Effective mass along ∇y from the ground state's density, in a rectangular lattice with plane group p2mg

In the infinite continuum, H = −∇² + (∇²√ρ)/√ρ has ground state √ρ, where

ρ = 1 − 0.5 C₁ + 0.7 C₂ − 0.15 C₃
C₁ = cos y
C₂ = sin x sin y
C₃ = cos 2y

The coordinates are the phases of the reciprocal basis vectors, in which ∇² = ∂x² + 0.5∂y². For small k along ∇y the lowest band is φ|k|². Bound φ = m/m*, which is also a mean-field condensate's superfluid fraction at this density.

Bounds are rounded outwards (lower ones down, upper ones up). Percentages come from the printed numbers.

For periodic u, the state √ρ exp(iκ(y + u)) has energy κ²J, where J = ⟨ρ|∇(y + u)|²⟩ is a mean over the cell. The best u is exact to order κ², so φ = min J/0.5. Subdividing the cell proves 0.13 ≤ ρ ≤ 1.95, so φ ≥ 0.13. By Cauchy–Schwarz, any conserved current also gives a lower bound. A uniform one gives φ ≥ 1/⟨1/ρ⟩ ≥ 0.65, and straight streamlines (Leggett) the mean of each line's harmonic mean, φ ≥ 0.67. At fixed y, ρ averages to 1 − 0.5 cos y − 0.15 cos 2y, so the best u(y) gives the harmonic mean of that, φ ≤ 0.82.

Any u has a residual r = ∇·ρ∇(y + u), and correcting it would lower J by exactly ⟨r (−∇·ρ∇)⁻¹ r⟩. Replacing ρ there by its extremes puts the minimum between J − R/0.13 and J − R/1.95, where R = ⟨r (−∇²)⁻¹ r⟩. These nine waves are needed, with −∇²f = tf:

wave | t | mean square
f₁ = sin y | 0.5 | 1/2
f₂ = sin x cos y | 1.5 | 1/4
f₃ = sin 2y | 2 | 1/2
f₄ = sin x | 1 | 1/2
f₅ = sin x cos 2y | 3 | 1/4
f₆ = sin 3y | 4.5 | 1/2
f₇ = sin x cos 3y | 5.5 | 1/4
f₈ = cos 2x sin 2y | 6 | 1/4
f₉ = sin 4y | 8 | 1/2

∇y·∇C₁ = −0.5 f₁, ∇y·∇C₂ = 0.5 f₂ and ∇y·∇C₃ = −f₃. So u = 0 has r = 0.25 f₁ + 0.35 f₂ + 0.15 f₃ and R = 0.25²×(1/2)/0.5 + 0.35²×(1/4)/1.5 + 0.15²×(1/2)/2 ≈ 0.08854, giving −0.37 ≤ φ ≤ 0.91, which gains nothing from below. Next vary u in f₁, f₂ and f₃.

−∇·(C₁∇f₁) = (1/2) f₃
−∇·(C₂∇f₁) = −(1/2) f₅
−∇·(C₃∇f₁) = (1/4) f₁ + (3/4) f₆
−∇·(C₁∇f₂) = (1/2) f₄ + f₅
−∇·(C₂∇f₂) = (1/4) f₃ − (3/4) f₈
−∇·(C₃∇f₂) = (1/4) f₂ + (5/4) f₇
−∇·(C₁∇f₃) = (1/2) f₁ + (3/2) f₆
−∇·(C₂∇f₃) = (1/2) f₂ − (3/2) f₇
−∇·(C₃∇f₃) = 2 f₉

With coefficients c₁, c₂ and c₃, J = 0.5 − 0.25 c₁ − 0.175 c₂ − 0.15 c₃ + 0.23125 c₁² − 0.25 c₁c₃ + 0.365625 c₂² + 0.175 c₂c₃ + c₃². Near its minimum, u = 0.61 f₁ + 0.21 f₂ + 0.13 f₃ has J ≈ 0.395 and
r = 0.000375 f₁ − 0.002625 f₂ + 0.00575 f₃ + 0.0525 f₄ + 0.3185 f₅ + 0.166125 f₆ + 0.175875 f₇ + 0.11025 f₈ + 0.039 f₉.
Then R ≈ 0.0149 (its largest parts being 57% from f₅, 21% from f₆ and 9.4% from f₇), so 0.56 ≤ φ ≤ 0.78. The best u has the symmetry of ∇y·∇ρ, and all such waves up to a cutoff give:

symmetrized waves in u | J/0.5 ≤ | φ ≥ | φ ≤ | width/(1 − φ) | time
4 with t ≤ 2 | 0.79 | 0.55 | 0.78 | 90% | 0.5 ms
9 with t ≤ 6 | 0.752 | 0.714 | 0.750 | 14% | 0.4 ms
21 with t ≤ 16.5 | 0.7449 | 0.7421 | 0.7448 | 1.1% | 0.4 ms
47 with t ≤ 38 | 0.74434 | 0.74417 | 0.74433 | 0.063% | 0.5 ms
104 with t ≤ 86 | 0.7443026 | 0.7443014 | 0.7443025 | 0.00043% | 0.8 ms

So 1.3435397 ≤ m*/m ≤ 1.3435418. Second order in ρ − 1 gives 1 − 0.08854/0.5, which is provably too high, by about 31% of 1 − φ. Along ∇x, φ lies in [0.905, 0.906], so that direction is lighter.

Changing the modulation gives:

ρ | second order | certified φ
1 − 0.25 C₁ + 0.35 C₂ − 0.075 C₃ | 0.956 | [0.950, 0.951]
1 + 0.25 C₁ − 0.35 C₂ + 0.075 C₃ | 0.956 | [0.956, 0.957]
1 + 0.7 C₂ − 0.15 C₃ | 0.948 | [0.950, 0.951]
1 − 0.5 C₁ − 0.15 C₃ | 0.864 | [0.810, 0.811]
1 − 0.5 C₁ + 0.7 C₂ | 0.834 | [0.802, 0.803]